Inner projections for two particles in a two-dimensional trap, with softened dipolar repulsion

Two particles in ℝ² have H = ½(p₁² + p₂² + r₁² + r₂²) + V in oscillator units, with V = 20/(1 + r³) at distance r. E is the lowest level with relative angular momentum 2 (as for bosons) and an unexcited centre of mass.

Bounds are rounded outwards (lower ones down, upper ones up). Gaps come from the printed numbers.

Write the state as f(r) times the free r² exp(−r²/4). On f, H = 4 + K + V, and means ⟨…⟩ have the weight r⁵ exp(−r²/2). Here Krᵏ = k rᵏ − k(k + 4) rᵏ⁻², so Kr² = −12 + 2r² and Kr³ = −21r + 3r³. Its levels are 0, 2, 4, … ⟨Krᵏ⟩ = 0 and ⟨r⟩ = μ = (15/8)√(π/2) ≈ 2.349964 give ⟨r²⟩ = 6, ⟨r³⟩ = 7μ, ⟨r⁴⟩ = 48, ⟨r⁵⟩ = 63μ, ⟨r⁶⟩ = 480, ⟨r⁷⟩ = 693μ, ⟨r⁸⟩ = 5760 and ⟨r⁹⟩ = 9009μ.

Schwarz's inequality gives V ≥ |g⟩⟨g|/⟨g²/V⟩ for any g. Choosing g = (K − ε)f makes this weaker repulsion solvable: it lifts as many of K's levels above ε as the quadratic form G = ⟨fg⟩ + ⟨g²/V⟩ has negative directions. Try f = 1, with Kf = 0 and 1/V = (1 + r³)/20:
⟨(1 + r³)f²⟩ = ⟨1 + r³⟩ = 1 + 7μ.
So G ≈ 0.87249ε² − ε, negative from 0 to 1.146. Hence E − 4 ≥ 1.146.

At ε = 1.389, one level must be lifted:
f = −0.0091 + r² − 0.067r³
g = −11.9873601 + 1.407r + 0.611r² − 0.107937r³
⟨fg⟩ ≈ ⟨0.109085 − 0.0128037r − 11.99292r² + 2.211135r³ + 0.516731r⁴ − 0.148874r⁵ + 0.007231779r⁶⟩ ≈ −29.2720
⟨g²/V⟩ ≈ ⟨7.18484 − 1.686622r − 0.6334453r² + 7.400196r³ − 1.683142r⁴ − 0.6400402r⁵ + 0.2159382r⁶ + 0.003479314r⁷ − 0.006594951r⁸ + 0.0005825198r⁹⟩ ≈ 29.2667.
G ≈ −0.0053 < 0, so E − 4 ≥ 1.389. Bazley's projection on 1, 2, 4, 8 and 16 of K's eigenfunctions gives 1.146, 1.374, 1.38938, 1.38951 and 1.3896307.

Building f from the first n of 1, r², r³, …, with Rayleigh–Ritz in the same, encloses E − 4. Gaps are relative to V's shift of this level, about 1.39.
n | lower | upper | gap | time
2 | 1.374 | 1.394 | 1.4% | 9 ms
3 | 1.38917 | 1.38984 | 0.048% | 10 ms
4 | 1.38927 | 1.38980 | 0.038% | 10 ms
6 | 1.389577 | 1.389648 | 0.0051% | 20 ms
8 | 1.3896388 | 1.3896407 | 0.00014% | 30 ms
12 | 1.38964028 | 1.38964046 | 1.3×10⁻⁵% | 60 ms
16 | 1.3896404379 | 1.3896404458 | 5.7×10⁻⁷% | 0.11 s
So 5.3896404379 ≤ E ≤ 5.3896404458.